Two electrons in a triple well, in one dimension

Two electrons (ħ = m = 1) move in the continuum on the whole line, in the potential v(x) = −2.5 exp(−(x + 2.5)²) − 2 exp(−x²) − 2 exp(−(x − 2.5)²). They have the softened Coulomb repulsion w(r) = 0.5/√(r² + 0.25). E is the lowest singlet, and E′ the lowest triplet.

Bounds, including those on v and orbital energies, are rounded outwards (lower ones down, upper ones up). Tabulated gaps come from the printed numbers.

Cutting the line at ±7 with Neumann conditions can only lower E, and v ≥ −0.001 outside. With one or two electrons out there, their repulsion dropped and the rest bounded as below, the energy is at least −1.643 − 0.001 = −1.644 or −2 × 0.001 = −0.002. So a lower bound for |x| < 7 holds on the whole line, up to −1.644.

Inside the cuts, orbitals 1 to 4 have energies of at least −1.643, −1.348, −1.094, −0.304. Dropping w gives E ≥ −2 × 1.643 = −3.286.

A preliminary trial state gives E ≤ −2.87. Bazley's inequality w ≥ P[P(w + c)⁻¹P]⁻¹P − c holds for any projection P and shift c > 0. If P keeps the orbital products with energy under the cutoff −2.87 + c, all others stay at or above −2.87, and a finite matrix gives the bound. For the orbitals (1,1) alone, ⟨w⟩ ≈ 0.580 would become 1/1.790 − 0.1 ≈ 0.459 at c = 0.1. The cutoff −2.77 keeps (1,1) and (1,2), where 1/(w + 0.1) ≈ [[1.790, −0.578], [−0.578, 3.571]]. From unrounded entries and orbital energies, H becomes [[−2.796, 0.095], [0.095, −2.795]], which gives −2.891. The best trial state's main configurations in the first eight orbitals have these uncertified weights.
orbitals | energy | in that matrix's lowest state | in the best trial state
(1,2) | −1.643 − 1.348 = −2.991 | 0.4974 | 0.5599
(1,1) | −2 × 1.643 = −3.286 | 0.5026 | 0.3951
(2,2) | −2 × 1.348 = −2.696 | left out | 0.0225
(1,3) | −1.643 − 1.094 = −2.737 | left out | 0.0157
(2,3) | −1.348 − 1.094 = −2.442 | left out | 0.0041
(1,4) | −1.643 − 0.304 = −1.947 | left out | 0.0010
(3,3) | −2 × 1.094 = −2.188 | left out | 0.0010
all others | – | under 0.0005 | 0.0007

Rayleigh–Ritz with walls at ±7 gives upper bounds, and gaps are relative to w's effect, 0.412.
c | cutoff | Neumann states | lower | upper | gap | time
0.1 | −2.77 | 2 | −2.891 | −2.842 | 12% | 30 ms
0.5 | −2.37 | 5 | −2.8790 | −2.8702 | 2.1% | 30 ms
1.5 | −1.37 | 13 | −2.8754 | −2.8734 | 0.49% | 30 ms
3 | 0.13 | 33 | −2.87468 | −2.87408 | 0.15% | 30 ms
10 | 7.13 | 153 | −2.874460 | −2.874421 | 0.0095% | 50 ms
30 | 27.13 | 477 | −2.8744503 | −2.8744419 | 0.0020% | 0.27 s
So −2.8744503 ≤ E ≤ −2.8744419. Even without w, the enclosures of the orbital energies would leave a gap of 4.1×10⁻⁶. Removing one electron leaves one electron in [−1.64268, −1.64266], costing 1.2317619 to 1.2317903.

The same method encloses the other state.
state | bound without w (inside the cuts) | main orbitals and weight | lower | upper | minus E
lowest triplet | −2.991 | (1,2), 96% | −2.839484 | −2.839472 | [0.0349579, 0.0349783]

Other repulsions give:
w | E | E′ − E
0.05/√(r² + 0.25) | [−3.22834, −3.22833] | [0.25409, 0.25412]
0.125/√(r² + 0.25) | [−3.14711, −3.14709] | [0.19673, 0.19677]
0.25/√(r² + 0.25) | [−3.02816, −3.02814] | [0.11621, 0.11625]
0.75/√(r² + 0.25) | [−2.78532, −2.78530] | [0.01355, 0.01359]